BC₃²²⁺ as a square: a lower bound from the local energy of a combination of Slater functions

An electron moves around these fixed nuclei, with positions (x, y, z) in bohr:
  1: charge 5 at (0.279, 0.279, 0)
  2: charge 6 at (−0.221, 0.279, 0)
  3: charge 6 at (−0.221, −0.221, 0)
  4: charge 6 at (0.279, −0.221, 0)
E is the ground-state energy. In atomic units, without the constant repulsion between the nuclei, H = −∇²/2 + V, where V is the sum over the nuclei of −(charge)/(distance from the nucleus). Write Δ for ∇².
A variational calculation with many Gaussians gives E ≈ −54.73 (computed). The task is to prove a lower bound without a basis set.

Terms that are alike share a coefficient, and are written as sums:
  Σ is over all the nuclei
  Σ_B is over nuclei 2 and 4
  Σ_C is over nucleus 3
  Σ_K is over the pairs (1, 2) and (1, 4), 0.50 apart
  Σ_L is over the pairs (2, 3) and (4, 3), 0.50 apart
  Σ_M is over the pair (1, 3), 0.71 apart
  Σ_N is over the pair (2, 4), 0.71 apart
  Σ_T is over the triples (1, 2, 3) and (1, 4, 3)
  Σ_U is over the triple (1, 2, 4)
Inside a sum, a, b and d are the electron's distances from the first, second and third nucleus. So |∇a| = 1 and Δa = 2/a, and c = ∇a·∇b is the cosine of the angle between the directions to the two nuclei. Also r² = x² + y² + z².

For a positive function P, which may have cusps but no kink across a surface, the local energy of φ = P is
  W = Hφ/φ = V − ΔP/(2P).
For any state ψ, integration by parts gives ⟨ψ|H − W|ψ⟩ = ∫|∇ψ − ψ∇φ/φ|²/2 ≥ 0, so E ≥ inf W (Barta's inequality). If P is a linear combination of fixed functions, W ≥ a given bound is one linear constraint on the coefficients for each point, so the best bound comes from linear programs, and needs no integrals. Only a few constraints are active. Adding a multiple of f to P changes W at the rate ((V − W)f − Δf/2)/P. The sum of these rates, weighted by the active constraints' Lagrange multipliers, is the rate at which the best bound starts to change, so it gives the coefficient's sign. The exception is an f that outgrows P far away, as a negative coefficient would then make P negative. Limits are for ε → 0⁺. Where W diverges, the constraint is that its leading coefficient is not negative, and the rates are those of that coefficient. The rates use the printed coefficients. Multipliers and optimized values are only computed. The multipliers add up to 1, apart from those where W diverges, and negligible ones are left out. “Proved” means that P > 0 and W ≥ the bound were verified for all configurations by interval arithmetic on boxes, with 1/r as a coordinate far away, and with each pole bounded through its coefficient. Proved bounds are rounded down, and the gaps and their percentages come from the bounds and E as printed.

Far away, W tends to −k²/2 if P falls off as exp(−kr), so the bound can only approach E if k ≤ √(−2E) ≈ 10.5. Start with equal orbitals on all the nuclei, P = Σ(exp(−9.1a)). At a nucleus, W has a pole with coefficient 9.1/P minus the charge. For one nucleus of each kind:
  nucleus 1: P ≈ 1.023, coefficient 3.895
  nucleus 2: P ≈ 1.023, coefficient 2.895
  nucleus 3: P ≈ 1.023, coefficient 2.895
No pole is negative, and E ≥ −81 is proved, which leaves a gap of 26 to the computed E. W is lowest at (0.02, 0.02, 0), 0.34 from nucleus 3, which is constraint (1).

Each new term comes from a scan of simple ones, with exponents and constants sized from the variational calculation. Every candidate in turn is added, with all the coefficients roughly optimized, and is set aside if that fails or makes them very large. One of the rest is picked by how close its bound comes to the computed E, with a penalty for a long formula. The other candidates shown are sampled afterwards, favouring those that gain, but leaving out any that beat it or nearly tie. Pairs of the candidates shown are tried too, though some may be skipped. A pair is kept only if it looks clearly better than those tried that include the term picked and have no tiny coefficient. The search also tries dropping a term that it added earlier. These tries are reported only when they are adopted.

Round 1. About 130 candidates are tried for a term βf, including these:
  f = Σ_M(ab exp(−4.55a − 4.55b)), Δf = Σ_M((2a/b + 2b/a − 9.1a(2 + c) − 9.1b(2 + c) + 2c + 41.405ab(1 + c)) exp(−4.55a − 4.55b)). It outgrows P far away, so β ≥ 0.
  f = z² exp(−15√(0.05 + r²)), Δf = (2 + 225r²z²/(0.05 + r²) + 15r²z²/((0.05 + r²)√(0.05 + r²)) − 105z²/√(0.05 + r²)) exp(−15√(0.05 + r²)).
  f = Σ_T(exp(−3.1a − 3.1b − 3.1d)).
  f = Σ_N(ab exp(−7.5a − 7.5b)), Δf = Σ_N((2a/b + 2b/a − 15a(2 + c) − 15b(2 + c) + 2c + 112.5ab(1 + c)) exp(−7.5a − 7.5b)).
  f = Σ_M(exp(−4.55a − 4.55b)), Δf = Σ_M((−9.1/a − 9.1/b + 41.405(1 + c)) exp(−4.55a − 4.55b)).
  f = Σ_K((a − b)² exp(−4.55a − 4.55b)), Δf = Σ_K((4(a − b)/a − 9.1(a − b)²/a − 4(a − b)/b − 9.1(a − b)²/b + 4(1 − c) + 41.405(1 + c)(a − b)²) exp(−4.55a − 4.55b)).
With all the coefficients optimized again:
  f | rate at (1) | best β | bound
  Σ_M(ab exp(−4.55a − 4.55b)) | 1.0 | 31 | −68.7
  z² exp(−15√(0.05 + r²)) | −0.21 | −3.7 | −80.1
  Σ_T(exp(−3.1a − 3.1b − 3.1d)) | 17 | 10 | −60.1
  Σ_N(ab exp(−7.5a − 7.5b)) | 0.19 | 520 | −65.5
  Σ_M(exp(−4.55a − 4.55b)) | 10 | 10 | −66.1
  Σ_K((a − b)² exp(−4.55a − 4.55b)) | −0.90 | −12 | −75.6
Keep Σ_T(exp(−3.1a − 3.1b − 3.1d)), so that P = Σ(exp(−9.1a)) + β Σ_T(exp(−3.1a − 3.1b − 3.1d)).
With β = 10, E ≥ −60.2 is proved, which leaves a gap of 5.5.
At the optimum, the active constraint is:
  (1) (−0.39, −0.09, 0), 0.21 from nucleus 3: multiplier 1

Round 2. About 120 candidates are tried for a term γf, including these:
  f = Σ_L(exp(−7.28a − 1.82b)), Δf = Σ_L((−14.56/a − 3.64/b + 3.3124(17 + 8c)) exp(−7.28a − 1.82b)).
  f = Σ_L(exp(−9.1a − 4.55b)), Δf = Σ_L((−18.2/a − 9.1/b + 20.7025(5 + 4c)) exp(−9.1a − 4.55b)).
  f = Σ_N(exp(−9.1a − 4.55b) + exp(−4.55a − 9.1b)), Δf = Σ_N((−18.2/a − 9.1/b + 20.7025(5 + 4c)) exp(−9.1a − 4.55b) + (−9.1/a − 18.2/b + 20.7025(5 + 4c)) exp(−4.55a − 9.1b)).
  f = Σ_U((a + b + d) exp(−3.1a − 3.1b − 3.1d)).
  f = Σ_K((a − b)² exp(−4.55a − 4.55b)).
  f = Σ_L((a + b) exp(−4.55a − 4.55b)), Δf = Σ_L((2/a − 9.1(a + b)/a + 2/b − 9.1(a + b)/b − 18.2(1 + c) + 41.405(1 + c)(a + b)) exp(−4.55a − 4.55b)). It outgrows P far away, so γ ≥ 0.
With all the coefficients optimized again:
  f | rate at (1) | best γ | bound
  Σ_L(exp(−7.28a − 1.82b)) | 0.068 | no gain (meaning under about 1% of what is left to gain)
  Σ_L(exp(−9.1a − 4.55b)) | −0.024 | no gain
  Σ_N(exp(−9.1a − 4.55b) + exp(−4.55a − 9.1b)) | −0.12 | −2.9 | −59.8
  Σ_U((a + b + d) exp(−3.1a − 3.1b − 3.1d)) | −0.087 | −1.4 | −60.0
  Σ_K((a − b)² exp(−4.55a − 4.55b)) | −0.028 | −9.7 | −59.9
  Σ_L((a + b) exp(−4.55a − 4.55b)) | 2.0 | 2.1 | −58.1
Keep Σ_L((a + b) exp(−4.55a − 4.55b)), so that P = Σ(exp(−9.1a)) + β Σ_T(exp(−3.1a − 3.1b − 3.1d)) + γ Σ_L((a + b) exp(−4.55a − 4.55b)).
With γ = 2 and β = 8.5, E ≥ −58.2 is proved, which leaves a gap of 3.5.
At the optimum, the active constraints are:
  (1) (−0.113, −0.283, 0), 0.12 from nucleus 3: multiplier 0.57
  (2) (0.04, 0.48, 0), 0.31 from nucleus 1: multiplier 0.43

Round 3. So far k = 9.1. Try other values in P = Σ(exp(−ka)) + β Σ_T(exp(−ka/3 − kb/3 − kd/3)) + γ Σ_L((a + b) exp(−0.5ka − 0.5kb)), with k/3 rounded up to two digits, optimizing the coefficients for each:
  k = 7.5: −60.6
  k = 8.3: −58.6
  k = 9.1: −58.1
  k = 9.8: −60.9
  k = 10: −62.5
So k stays at 9.1.

Round 4. About 120 candidates are tried for a term δf, including these:
  f = Σ_M(b exp(−9.1a)), Δf = Σ_M((2/b − 18.2b/a + 82.81b − 18.2c) exp(−9.1a)).
  f = Σ_K((a² − b²) exp(−15a)), Δf = Σ_K((−90a + 30b²/a + 225a² − 225b² + 60bc) exp(−15a)).
  f = Σ_L((b² − a²) exp(−15b)), Δf = Σ_L((30a²/b − 90b − 225a² + 60ac + 225b²) exp(−15b)).
  f = Σ_B(a² exp(−9.1a)), Δf = Σ_B((6 − 54.6a + 82.81a²) exp(−9.1a)). It outgrows P far away, so δ ≥ 0.
  f = Σ_M(exp(−9.1a)/(0.2 + b)), Δf = Σ_M((−18.2/(a(0.2 + b)) + 82.81/(0.2 + b) − 2/(b(0.2 + b)²) + 18.2c/(0.2 + b)² + 2/(0.2 + b)³) exp(−9.1a)).
With all the coefficients optimized again:
  f | rates at (1), (2) | weighted sum | best δ | bound
  Σ_M(b exp(−9.1a)) | −0.036, −0.35 | −0.17 | no gain
  Σ_K((a² − b²) exp(−15a)) | −0.0013, 0.94 | 0.40 | 0.63 | −58.0
  Σ_L((b² − a²) exp(−15b)) | 2.3, −0.00096 | 1.3 | 0.24 | −57.9
  Σ_B(a² exp(−9.1a)) | −0.13, 0.42 | 0.11 | 0.89 | −58.1
  Σ_M(exp(−9.1a)/(0.2 + b)) | −0.24, −1.7 | −0.87 | −0.49 | −57.7
Keep Σ_M(exp(−9.1a)/(0.2 + b)), so that P = Σ(exp(−9.1a)) + β Σ_T(exp(−3.1a − 3.1b − 3.1d)) + γ Σ_L((a + b) exp(−4.55a − 4.55b)) + δ Σ_M(exp(−9.1a)/(0.2 + b)).
With δ = −0.5, γ = 2.4 and β = 7, E ≥ −57.9 is proved, which leaves a gap of 3.2.
At the optimum, the active constraints are:
  (1) (−0.1, −0.26, 0), 0.13 from nucleus 3: multiplier 0.85
  (2) (0.09, 0.43, 0), 0.24 from nucleus 1: multiplier 0.12
  (3) (0.22, 0.22, 0.1), 0.13 from nucleus 1: multiplier 0.03

Round 5. About 120 candidates are tried for a term ηf, including these:
  f = Σ_N((a + b) exp(−4.55a − 4.55b)), Δf = Σ_N((2/a − 9.1(a + b)/a + 2/b − 9.1(a + b)/b − 18.2(1 + c) + 41.405(1 + c)(a + b)) exp(−4.55a − 4.55b)).
  f = Σ_B(exp(−9.1a)/(1 + a)), Δf = Σ_B((−18.2/(a(1 + a)) + 82.81/(1 + a) − 2/(a(1 + a)²) + 18.2/(1 + a)² + 2/(1 + a)³) exp(−9.1a)).
  f = Σ_N(ab exp(−7.5a − 7.5b)).
  f = Σ_B(exp(−9.1a)/(0.2 + a)), Δf = Σ_B((−18.2/(a(0.2 + a)) + 82.81/(0.2 + a) − 2/(a(0.2 + a)²) + 18.2/(0.2 + a)² + 2/(0.2 + a)³) exp(−9.1a)).
  f = Σ_C(exp(−9.1a)/(0.2 + a)), Δf = Σ_C((−18.2/(a(0.2 + a)) + 82.81/(0.2 + a) − 2/(a(0.2 + a)²) + 18.2/(0.2 + a)² + 2/(0.2 + a)³) exp(−9.1a)).
  f = Σ_M((a² − b²) exp(−15a)), Δf = Σ_M((−90a + 30b²/a + 225a² − 225b² + 60bc) exp(−15a)).
With all the coefficients optimized again:
  f | rates at (1), (2), (3) | weighted sum | best η | bound
  Σ_N((a + b) exp(−4.55a − 4.55b)) | −0.28, 0.15, −0.27 | −0.23 | −0.97 | −57.6
  Σ_B(exp(−9.1a)/(1 + a)) | −1.5, −2.1, −1.8 | −1.6 | −0.16 | −57.6
  Σ_N(ab exp(−7.5a − 7.5b)) | −0.0046, −0.0013, −0.0047 | −0.0042 | −210 | −57.3
  Σ_B(exp(−9.1a)/(0.2 + a)) | −4.1, −7.8, −4.7 | −4.6 | −0.036 | −57.6
  Σ_C(exp(−9.1a)/(0.2 + a)) | −7.5, −0.19, −0.40 | −6.4 | −0.035 | −57.5
  Σ_M((a² − b²) exp(−15a)) | −0.0016, 2.3, 5.2 | 0.43 | 0.20 | −57.7
Keep Σ_N(ab exp(−7.5a − 7.5b)), so that P = Σ(exp(−9.1a)) + β Σ_T(exp(−3.1a − 3.1b − 3.1d)) + γ Σ_L((a + b) exp(−4.55a − 4.55b)) + δ Σ_M(exp(−9.1a)/(0.2 + b)) + η Σ_N(ab exp(−7.5a − 7.5b)).
With η = −200, δ = −0.56, γ = 3 and β = 9, E ≥ −57.4 is proved, which leaves a gap of 2.7.
At the optimum, the active constraints are:
  (1) (−0.27, 0.15, 0), 0.14 from nucleus 2: multiplier 0.86
  (2) (0.4, −0.09, 0), 0.18 from nucleus 4: multiplier 0.1
  (3) (0.24, 0.24, 0.1), 0.11 from nucleus 1: multiplier 0.04

Round 6. About 120 candidates are tried for a term ζf, including these:
  f = Σ_B(a² exp(−15a)), Δf = Σ_B((6 − 90a + 225a²) exp(−15a)).
  f = Σ_C(a² exp(−15a)), Δf = Σ_C((6 − 90a + 225a²) exp(−15a)).
  f = Σ_N((a² − b²) exp(−15a) + (b² − a²) exp(−15b)), Δf = Σ_N((−90a + 30b²/a + 225a² − 225b² + 60bc) exp(−15a) + (30a²/b − 90b − 225a² + 60ac + 225b²) exp(−15b)).
  f = Σ_M((b − a) exp(−9.1b)), Δf = Σ_M((−2/a + 2/b − 18.2(b − a)/b + 18.2(c − 1) + 82.81(b − a)) exp(−9.1b)).
With all the coefficients optimized again:
  f | rates at (1), (2), (3) | weighted sum | best ζ | bound
  Σ_B(a² exp(−15a)) | 0.10, 0.17, −0.036 | 0.10 | 5.7 | −56.76
  Σ_C(a² exp(−15a)) | −0.021, −0.0033, −0.0030 | −0.019 | no gain
  Σ_N((a² − b²) exp(−15a) + (b² − a²) exp(−15b)) | 2.8, 2.5, 0.049 | 2.7 | 0.33 | −56.60
  Σ_M((b − a) exp(−9.1b)) | 0.64, 0.0044, −0.032 | 0.55 | 0.12 | −57.25
Keep Σ_N((a² − b²) exp(−15a) + (b² − a²) exp(−15b)), so that P = Σ(exp(−9.1a)) + β Σ_T(exp(−3.1a − 3.1b − 3.1d)) + γ Σ_L((a + b) exp(−4.55a − 4.55b)) + δ Σ_M(exp(−9.1a)/(0.2 + b)) + η Σ_N(ab exp(−7.5a − 7.5b)) + ζ Σ_N((a² − b²) exp(−15a) + (b² − a²) exp(−15b)).
With ζ = 0.33, η = −320, δ = −0.58, γ = 2.4 and β = 9, E ≥ −56.64 is proved, which leaves a gap of 1.9.

In all, P = Σ(exp(−9.1a)) + 9 Σ_T(exp(−3.1a − 3.1b − 3.1d)) + 2.4 Σ_L((a + b) exp(−4.55a − 4.55b)) − 0.58 Σ_M(exp(−9.1a)/(0.2 + b)) − 320 Σ_N(ab exp(−7.5a − 7.5b)) + 0.33 Σ_N((a² − b²) exp(−15a) + (b² − a²) exp(−15b))
gives E ≥ −56.64. The gap is 3.5% of the binding energy, −E.